Heat-bath dynamics of the Widom–Rowlinson chain

Each site of an infinite chain has a spin +, 0 or −. There may be no bond +− or −+. A configuration's weight has a factor 2 for each spin 0 and 2 for each spin +. At rate 1 each site is redrawn given all the others. Bound the generator's gap Δ in equilibrium.

All bounds are rounded outwards (lower ones down, upper ones up). The percentage width comes from the printed bounds, as does the percentage after “at least”, which is rounded down.

Minus the generator is H = Σhᵢ, with projectors hᵢ = 1 − (conditional average over site i). In each context, with a dot for that site, the odds of +:0:− are
1:1:0 in +·+ +·0 0·+
2:2:1 in 0·0
0:2:1 in 0·− −·0 −·−
Elsewhere its value is forced.
The moves connect all fillings of 2 or more sites, so only constants are invariant.

Path coupling gives Δ ≥ κ if a one-site difference between two copies always heals faster, by κ, than it spreads. The same update rule extends to forbidden configurations, so the copies may pass through those. The difference heals at rate 1, and spreads at the total variation by which it shifts a neighbour's law. When the site beyond is +, 0, −, that is:
difference | either side | worst total
+/0 | 0, 1/5, 1/3 | 2/3
+/− | 1/2, 1/2, 1/3 | 1
0/− | 1/2, 2/5, 0 | 1
So κ = 1 − 1 = 0, which fails.

On 2 free sites (in parentheses) between fixed ones, the slowest blocks of H are
+(++,+0,0+,00,0−)0 (and 1 more with this spectrum): [[10,−5,−5,0,0], [−5,10,0,−5,0], [−5,0,11,−4,−2], [0,−5,−4,11,−2], [0,0,−4,−4,8]]/10, characteristic polynomial x(x − 1)(x − 2)(10x² − 20x + 9), eigenvalues 0, (10 − √10)/10, 1, (10 + √10)/10, 2
+(+0,00,0−)− (and 1 more with this spectrum): [[3,−3,0], [−3,5,−2], [0,−4,4]]/6, characteristic polynomial x(6x² − 12x + 5), eigenvalues 0, (6 − √6)/6, (6 + √6)/6
0(++,+0,0+,00,0−,−0,−−)0: [[30,−15,−15,0,0,0,0], [−15,33,0,−12,0,−6,0], [−15,0,33,−12,−6,0,0], [0,−12,−12,36,−6,−6,0], [0,0,−12,−12,34,0,−10], [0,−12,0,−12,0,34,−10], [0,0,0,0,−20,−20,40]]/30, eigenvalues 0, 3/5, 5/6, 7/6, 7/5, …
0(+0,00,0−,−0,−−)− (and 1 more with this spectrum): [[9,−6,0,−3,0], [−6,14,−5,−3,0], [0,−10,15,0,−5], [−6,−6,0,17,−5], [0,0,−10,−10,20]]/15, characteristic polynomial x(x − 1)(x − 2)(15x² − 30x + 13), eigenvalues 0, (15 − √30)/15, 1, (15 + √30)/15, 2

A short certificate, checked exactly, is M = {h₁,h₂} + ΣᵢΣ_P aᵢ(P) Pᵢ ≥ 0, where h = ΣP, with one projector P for each context:
context | a₁, a₂ | 1 − Σa
+·+, +·0, 0·0, −·− | 0.4, 0.41 | 0.19
0·+ | 0.43, 0.38 | 0.19
0·− | 0.35, 0.46 | 0.19
−·0 | 0.45, 0.36 | 0.19
The anticommutators have total weight 1 at distance 1, as in H², and farther terms commute and have products ≥ 0. So the translates of M add up to at most H² − 0.19H, and Δ ≥ 0.19.

The transfer matrix on +, 0, − is [[2,2,0], [2,2,1], [0,2,1]]. From x³ − 5x² + 2x + 4 = 0 its top eigenvalue is 4.323, with left vector (1, 1.162, 0.3496) and right (1, 1.162, 0.6991). Unrounded, these give P(++) = 0.1783, P(+0) = 0.2072, P(0+) = 0.2072, P(00) = 0.2407, P(0−) = 0.0724, P(−0) = 0.0724, P(−−) = 0.0218.

Upper bounds. A test function Σₓe^(ikx)uₓ gives Δ ≤ f/S, its Dirichlet form over its variance, per site. Below, [w] is 1 where the string w occurs and 0 elsewhere. For u = spin at k = 0, f sums probability × rate × |change|² over one direction of each move that contributes: +(0→+)+ 0.082499 × 1/2 × 1; +(0→+)0 0.095840 × 1/2 × 1; 0(0→+)+ 0.095840 × 1/2 × 1; 0(0→+)0 0.11134 × 2/5 × 1; 0(−→+)0 0.055669 × 2/5 × 4; 0(−→0)0 0.055669 × 2/5 × 1; 0(−→0)− 0.016750 × 2/3 × 1; −(−→0) 0.021791 × 2/3 × 1. S is the Fourier sum of the covariances at all distances, and both come from unrounded values. The best few distinct bounds from each length of string, with k the best multiple of π/2 or π/3 for each u:
u | mean | covariance at distance 0, 1, … | k | S | f | Δ ≤
spin | 0.291 | 0.395, 0.115, 0.0376 | 0 | 0.7344 | 0.3187 | 0.434
[+] | 0.386 | 0.237, 0.0297, 0.0164 | 0 | 0.3413 | 0.2039 | 0.598
[−] | 0.0942 | 0.0853, 0.0129, 0.00624 | 0 | 0.1285 | 0.07023 | 0.547
[0] − [−] | 0.426 | 0.433, −0.0639, 0.0114 | π | 0.587 | 0.396 | 0.675
[++] | 0.178 | 0.147, 0.0507, 0.00636 | 0 | 0.27026 | 0.26084 | 0.966
[0−] | 0.0724 | 0.0672, −0.00524, 0.00250 | 0 | 0.0623 | 0.0479 | 0.769
[+0−] | 0.0288 | 0.0280, −0.000832, −0.000832 | π | 0.0294 | 0.0357 | 1.22
[0−0] | 0.0557 | 0.0526, −0.00310, 0.00286 | π | 0.0654 | 0.0708 | 1.09
Optimizing u on 2, 3, 4, 5, 6 sites (4, 10, 24, 58, 140 parameters, 0.2 s) gives Δ ≤ 0.415, 0.40460, 0.40428, 0.40423, 0.40423 at k = 0.

Lower bounds. Let εₘ be the least nonzero level of m consecutive terms with the worst fixed boundary. Terms more than 1 apart commute, so their products are ≥ 0, and ‖h‖ ≤ 1. Squaring the block and adding its translates, as Knabe did, then gives Δ ≥ (mεₘ − 1)/(m − 1). Gosset and Mozgunov's weights j(m + 1 − j) on the terms give (28/27)(ε₆ − 3/28) at m = 6. More flexibly, a semidefinite program makes Σᵢⱼhᵢhⱼ/(m − |i − j|) − γΣhᵢ/m + Y⊗1 − 1⊗Y ≥ 0 on the block, where Y acts on the excited states of m − 1 terms, within each class of strings that they connect. Over all translates Y cancels and only distant products are missing, so H² ≥ γH and Δ ≥ γ.
m | largest matrix | εₘ ≥ | that boundary | Knabe | Gosset–Mozgunov | unknowns in Y | γ | seconds
2 | 7 | 0.5917 | +…− | 0.1834 | 0.1834 | 9 | 0.197 | 0.05
3 | 17 | 0.5111 | 0…0 | 0.266 | 0.293 | 79 | 0.388 | 0.08
4 | 41 | 0.4739 | 0…0 | 0.298 | 0.326 | 528 | 0.4019 | 0.3
5 | 99 | 0.4535 | 0…− | 0.316 | 0.339 | 3244 | 0.40369 | 10
6 | 239 | 0.4387 | −…− | 0.326 | 0.343 | – | not run | 0.1

What mattered at m = 4. Each version of that inequality is limited by a worst block state (uncertified), whose products at distance 0, 1, … add up to about the best γ, in units of its energy. With Y = 0 it has 15, 35, 35, 15% of its energy on successive terms, whereas Y forces equal shares.
version | % of its energy in the leading contexts | products by distance | γ
Y = 0 | 0·0: 61, +·0: 9, 0·+: 9, 0·−: 7, the rest: 14 | 1.000, −0.715, 0.024, 0.0002 | 0.309
no products beyond distance 1 | 0·0: 58, +·0: 9, 0·+: 9, 0·−: 9, the rest: 15 | 1.000, −0.685 | 0.315
full | 0·0: 59, +·0: 9, 0·+: 9, 0·−: 7, the rest: 16 | 1.000, −0.626, 0.027, 0.001 | 0.4019

So 0.40369 ≤ Δ ≤ 0.40423, a width of 0.13% of the upper bound. The level ε₆ exceeds Δ by at least 8.5%.